Intermediate Hamiltonians for a Coulomb potential with core polarization

In the continuum in three dimensions, H = −½∇² + V(r) in atomic units, with V(r) = −1/r − 10/(r² + 1)². Bound the lowest level E with ℓ = 0 and with ℓ = 1, by splitting off a solvable Coulomb Hamiltonian H₀ and projecting the rest on N functions. Errors, in brackets, are relative to the binding energy.

Bounds are rounded outwards (lower ones down, upper ones up), and the Sturmians' κ and Z in the safe direction. Errors come from the printed numbers.

Write H = H₀ + W with W > 0. By Cauchy–Schwarz, W ≥ Σ|i⟩(B⁻¹)ᵢⱼ⟨j| for any N functions, where Bᵢⱼ = ⟨i|1/W|j⟩. Bazley takes H₀'s lowest eigenstates, so the levels are bounded below by those of an N×N matrix, but capped at the first level of H₀ that is left out. Ritz's upper bound uses ⟨i|W|j⟩ in place of B⁻¹. Integrals and eigenvalues are enclosed in interval arithmetic, and errors are measured from the middle of a validated node count's interval. The tables give that matrix's lowest eigenvalue, the cap, and the resulting bounds.

For ℓ = 0, −5.3898153 < E < −5.3898152, and the next level is between −0.7260 and −0.7259. The base potential −4.6/r leaves W = 3.6/r − 10/(1 + r²)². H₀'s levels begin −10.58, −2.645 and −529/450, and its first two reduced radial functions are r e^(−23r/5) and (1 − 23r/10)r e^(−23r/10). In the first, ⟨1/W⟩ ≈ 0.495857, whose inverse 2.01671 replaces ⟨W⟩ ≈ 8.52317. For N = 2, with normalized functions, B ≈ [[0.495857, −0.199354], [−0.199354, 0.814440]] and B⁻¹ ≈ [[2.23683, 0.547520], [0.547520, 1.36186]].
N | matrix's lowest | cap | lower | Ritz | lower, next level
1 | −8.563 | −2.645 | −8.57 (59%) | −2.05 (62%) | −2.65 (265%)
2 | −8.385 | −529/450 | −8.39 (56%) | −3.89 (28%) | −1.241 (71%)
3 | −8.337 | −0.66125 | −8.34 (55%) | −4.07 (24%) | −1.241 (71%)
4 | −8.317 | −0.4232 | −8.32 (54%) | −4.13 (23%) | −1.241 (71%)
6 | −8.301 | −529/2450 | −8.31 (54%) | −4.18 (22%) | −1.241 (71%)

The deeper base −23/r, tuned for N = 6, has the levels −264.5, −529/8 and −529/18. In its lowest state, ⟨1/W⟩ ≈ 0.00308408, whose inverse 324.246 replaces ⟨W⟩ ≈ 496.111. For N = 2, with normalized functions, B ≈ [[0.003084081, −0.001220078], [−0.001220078, 0.01333577]] and B⁻¹ ≈ [[336.422, 30.7790], [30.7790, 77.8022]].
N | matrix's lowest | cap | lower | Ritz | lower, next level
1 | 59.75 | −529/8 | −66.2 (1130%) | 232 (4400%) | −66.2 (9020%)
2 | −1.267 | −529/18 | −29.4 (445%) | 2.72 (150%) | −29.4 (3950%)
3 | −5.4437 | −529/32 | −16.6 (208%) | −5.04 (6.5%) | −16.6 (2190%)
4 | −5.551 | −10.58 | −10.58 (96%) | −5.295 (1.8%) | −10.58 (1360%)
6 | −5.551 | −529/98 | −5.56 (3.2%) | −5.295 (1.8%) | −5.40 (644%)
The cap sets the lower bound on E at N = 1, 2, 3 and 4.

Bound Coulomb states are not complete, but the Sturmians Sₙ, which are r e^(−κr) times Laguerre polynomials orthonormal in the weight 1/r, are. With a base −Z/r, they make H₀ + ½κ² diagonal, with entries κ(n + 1) − Z for n = 0, 1, …. Projecting W on Sₙ/r then proves E ≥ −½κ² if that diagonal plus B⁻¹ is positive, and no omitted entry is negative. Any Z ≥ 4.3 keeps W positive, and Z is taken about as large as the omitted entries allow. The Ritz column uses its own κ, at which −½κ² is its result. For N = 1, κ = 3.313 and Z = 6.6 give the entries −3.287 and 0.026, and B⁻¹ ≈ 3.28769 lifts the first to 0.00069. For N = 2, κ = 3.2847 and Z = 9.8 give the entries −6.5153, −3.2306 and 0.0541. Then B ≈ [[0.15197611, −0.015319274], [−0.015319274, 0.15395087]], and the sum [[0.131350, 0.661392], [0.661392, 3.33079]] has determinant 0.000060.
N | κ | Z | lower | Sturmian Ritz | time
1 | 3.313 | 6.6 | −5.488 (1.8%) | −4.92 (8.7%) | 0.1 s
2 | 3.2847 | 9.8 | −5.3947 (0.091%) | −5.294 (1.8%) | 0.3 s
3 | 3.28368 | 13.1 | −5.3913 (0.028%) | −5.3857 (0.076%) | 0.5 s
4 | 3.2834 | 16 | −5.39036 (0.010%) | −5.3871 (0.050%) | 0.7 s
6 | 3.2832428 | 22 | −5.389842 (0.00050%) | −5.38950 (0.0058%) | 1.4 s
From below, one Sturmian beats the best result with six bound states.

For ℓ = 1, −1.464553 < E < −1.464552, and the next level is between −0.1451 and −0.1450. With the base −4.6/r, H₀'s levels begin −2.645, −529/450 and −0.66125, and its first two reduced radial functions are r²e^(−23r/10) and (1 − 23r/30)r²e^(−23r/15). In the first, ⟨1/W⟩ ≈ 0.974911, whose inverse 1.02573 replaces ⟨W⟩ ≈ 1.20864. For N = 2, with normalized functions, B ≈ [[0.974911, 0.100412], [0.100412, 0.947128]] and B⁻¹ ≈ [[1.03706, −0.109946], [−0.109946, 1.06748]].
N | matrix's lowest | cap | lower | Ritz | lower, next level
1 | −1.619 | −529/450 | −1.62 (11%) | −1.436 (1.9%) | −1.18 (714%)
2 | −1.616 | −0.66125 | −1.62 (11%) | −1.437 (1.9%) | −0.662 (356%)
3 | −1.614 | −0.4232 | −1.62 (11%) | −1.438 (1.8%) | −0.424 (192%)
4 | −1.612 | −529/1800 | −1.62 (11%) | −1.439 (1.7%) | −0.294 (103%)
6 | −1.611 | −529/3200 | −1.62 (11%) | −1.439 (1.7%) | −0.166 (14%)

The deeper base −13/r, tuned for N = 6, has the levels −169/8, −169/18 and −169/32. In its lowest state, ⟨1/W⟩ ≈ 0.0420499, whose inverse 23.7813 replaces ⟨W⟩ ≈ 31.4627. For N = 2, with normalized functions, B ≈ [[0.0420499, −0.0152085], [−0.0152085, 0.0987770]] and B⁻¹ ≈ [[25.1837, 3.87748], [3.87748, 10.7208]].
N | matrix's lowest | cap | lower | Ritz | lower, next level
1 | 2.656 | −169/18 | −9.39 (541%) | 10.4 (810%) | −9.39 (6370%)
2 | −1.4149 | −169/32 | −5.29 (261%) | −1.35 (7.8%) | −5.29 (3550%)
3 | −1.47446 | −3.38 | −3.38 (131%) | −1.448 (1.1%) | −3.38 (2230%)
4 | −1.4747 | −169/72 | −2.35 (60%) | −1.450 (0.99%) | −2.35 (1520%)
6 | −1.4747 | −169/128 | −1.475 (0.71%) | −1.450 (0.99%) | −1.33 (817%)
The cap sets the lower bound on E at N = 1, 2, 3 and 4.

With Sturmians, the entries are κ(n + 2) − Z. For N = 1, κ = 1.759 and Z = 5.27 give the entries −1.752 and 0.007, and B⁻¹ ≈ 1.75292 lifts the first to 0.00092. For N = 2, κ = 1.728 and Z = 6.9 give the entries −3.444, −1.716 and 0.012. Then B ≈ [[0.2814671, 0.05456538], [0.05456538, 0.2454292]], and the sum [[0.268838, −0.825462], [−0.825462, 2.54202]] has determinant 0.0020.
N | κ | Z | lower | Sturmian Ritz | time
1 | 1.759 | 5.27 | −1.548 (5.7%) | −0.98 (33%) | 0.2 s
2 | 1.728 | 6.9 | −1.493 (1.9%) | −1.417 (3.2%) | 0.5 s
3 | 1.7189 | 8.5 | −1.478 (0.92%) | −1.443 (1.5%) | 0.7 s
4 | 1.7143 | 10.2 | −1.4695 (0.34%) | −1.443 (1.5%) | 1.0 s
6 | 1.71173 | 13.6 | −1.46501 (0.031%) | −1.4593 (0.36%) | 1.8 s
From below, four Sturmians beat the best result with six bound states.